Handy–Bessis bounds for a superconducting island with Josephson energy 12 cos φ − 3 sin 2φ

A superconducting island has H = 4n² + V in units of its charging energy e²/2C, with V = 12 cos φ − 3 sin 2φ. The phase φ has period 2π, and n = −i d/dφ counts Cooper pairs, with no cut-off. V has a local minimum of −13.2 at φ ≈ −2.77; a local maximum of 13.2 at φ ≈ −0.375. Bound the lowest level, E₀.

Bounds, including derived ones, are rounded outwards (lower ones down, upper ones up). Widths come from the printed numbers.

The lowest state has no node, so cₜ = ∫ψ cos tφ dφ and sₜ = ∫ψ sin tφ dφ are the moments of a positive measure. For a test function h, (H − E)h = R with
  R = −4h″ + (12 cos φ − 3 sin 2φ − E)h.
At E = E₀, ∫Rψ dφ = 0. Taking h = cos tφ and sin tφ gives
  6cₜ₊₁ + [4t² − E]cₜ + 6cₜ₋₁ − 1.5sₜ₊₂ + 1.5sₜ₋₂ = 0
  1.5cₜ₊₂ − 1.5cₜ₋₂ + 6sₜ₊₁ + [4t² − E]sₜ + 6sₜ₋₁ = 0
With c₀ = 1, in terms of E, c₁, s₁ and c₂,
  s₂ = (−E + 12c₁)/3
  c₃ = (4E − 45c₁ − 8s₁ + 2Es₁)/3
  s₃ = (12 + 8c₁ − 2Ec₁ − 3s₁ + 12c₂)/3
  c₄ = (−135 + 32E − 2E² − 480c₁ + 48Ec₁ − 144c₂)/9
  s₄ = (16E − 168c₁ − 32s₁ + 8Es₁ + 32c₂ − 2Ec₂)/3

Their Toeplitz matrix must be positive. Where that fails, some h has R > 0, which the integral above forbids at E₀. At E = −9.4,
  h = 4 − 2 cos φ + cos 2φ + sin 2φ
  h″ = 2 cos φ − 4 cos 2φ − 4 sin 2φ
  R = 24.1 + 27.2 cos φ + 9 sin φ + 13.4 cos 2φ + 13.4 sin 2φ + 6 cos 3φ + 9 sin 3φ + 1.5 cos 4φ − 1.5 sin 4φ
R is positive, with minimum 2.3 at φ ≈ −2.78. As h > 0 too, the local energy E + R/h exceeds E, and E₀ > −9.4 (Barta).
At E = −7.8,
  h = 2516 − 2990 cos φ − 590 sin φ + 800 cos 2φ + 524 sin 2φ − 80 cos 3φ − 170 sin 3φ − cos 4φ + 40 sin 4φ
  h″ = 2990 cos φ + 590 sin φ − 3200 cos 2φ − 2096 sin 2φ + 720 cos 3φ + 1530 sin 3φ + 16 cos 4φ − 640 sin 4φ
  R = 898.8 + 850 cos φ + 547 sin φ + 560 cos 2φ + 361.7 sin 2φ + 405 cos 3φ + 423 sin 3φ + 234.2 cos 4φ + 652 sin 4φ − 261 cos 5φ + 360 sin 5φ + 60 cos 6φ + 1.5 sin 6φ
R is positive, with minimum 2.0 at φ ≈ 2.54. Also h > 0, so E₀ > −7.8.
At E = −5,
  h = −1.5 + 4 cos φ − cos 2φ − 0.7 sin 2φ
  h″ = −4 cos φ + 4 cos 2φ + 2.8 sin 2φ
  R = 17.55 + 12 cos φ − 10.2 sin φ + 3 cos 2φ − 10.2 sin 2φ − 6 cos 3φ − 10.2 sin 3φ − 1.05 cos 4φ + 1.5 sin 4φ
R is positive, with minimum 0.88 at φ ≈ 2.50. Here h changes sign at φ ≈ −1.47 and 1.34. Kept only where h < 0, so that hR < 0, the test function is a trial state of energy below E, so E₀ < −5.
At E = −7.62,
  h = −1230 + 1560 cos φ + 356 sin φ − 410 cos 2φ − 264 sin 2φ + 40 cos 3φ + 90 sin 3φ + cos 4φ − 20 sin 4φ
  h″ = −1560 cos φ − 356 sin φ + 1640 cos 2φ + 1056 sin 2φ − 360 cos 3φ − 810 sin 3φ − 16 cos 4φ + 320 sin 4φ
  R = 383.4 + 238.2 cos φ + 272.72 sin φ − 54.2 cos 2φ + 131.82 sin 2φ − 175.2 cos 3φ − 118.2 sin 3φ − 84.38 cos 4φ − 277.4 sin 4φ + 141 cos 5φ − 180 sin 5φ − 30 cos 6φ − 1.5 sin 6φ
R is positive, with minimum 9.2 at φ ≈ 3.12. Here h < 0, so the local energy E + R/h is below E, and E₀ < −7.62.
The table has the best bounds found as more moments are used, each with an exactly checked h. Diagonalization guides the search for E. The interval's width is relative to the first excitation energy, E₁ − E₀ ≈ 9.22.

moments up to | matrix size | E₀ | width | seconds
harmonic 2 | 3 | [−13.3, 13.4] | 2.9 | 0.02
harmonic 4 | 5 | [−9.0, −5.6] | 0.37 | 0.02
harmonic 6 | 7 | [−7.78, −7.64] | 0.015 | 0.03
harmonic 8 | 9 | [−7.7119, −7.7097] | 2.4×10⁻⁴ | 0.04
harmonic 10 | 11 | [−7.710783, −7.710764] | 2.1×10⁻⁶ | 0.06
harmonic 12 | 13 | [−7.71077392, −7.71077382] | 1.1×10⁻⁸ | 0.09

Let E* be the lowest level for V = 12 cos φ − 1.5 sin 2φ. With test functions h,
  R = −4h″ + (12 cos φ − 1.5 sin 2φ − E)h
  6cₜ₊₁ + [4t² − E]cₜ + 6cₜ₋₁ − 0.75sₜ₊₂ + 0.75sₜ₋₂ = 0
  0.75cₜ₊₂ − 0.75cₜ₋₂ + 6sₜ₊₁ + [4t² − E]sₜ + 6sₜ₋₁ = 0
  s₂ = (−2E + 24c₁)/3
  c₃ = (16E − 189c₁ − 16s₁ + 4Es₁)/3
  s₃ = (24 + 16c₁ − 4Ec₁ − 3s₁ + 24c₂)/3
At E = −8.6,
  h = 3.5 − 2 cos φ + cos 2φ + 0.5 sin 2φ
  h″ = 2 cos φ − 4 cos 2φ − 2 sin 2φ
  R = 17.725 + 22.8 cos φ + 4.5 sin φ + 12.6 cos 2φ + 7.05 sin 2φ + 6 cos 3φ + 4.5 sin 3φ + 0.375 cos 4φ − 0.75 sin 4φ
R is positive, with minimum 1.1 at φ ≈ −2.92. Also h > 0, so E* > −8.6.
At E = −5.5,
  h = −2.3 + 4 cos φ − cos 2φ − 0.3 sin 2φ
  h″ = −4 cos φ + 4 cos 2φ + 1.2 sin 2φ
  R = 11.575 + 4.4 cos φ − 4.8 sin φ + 2.5 cos 2φ − 3 sin 2φ − 6 cos 3φ − 4.8 sin 3φ − 0.225 cos 4φ + 0.75 sin 4φ
R is positive, with minimum 0.46 at φ ≈ 2.27. Here h changes sign at φ ≈ −1.23 and 1.00, so E* < −5.5.
Moments up to harmonic 12 put E* in [−7.45607103, −7.45607101], and E* − E₀ in [0.25470279, 0.25470291].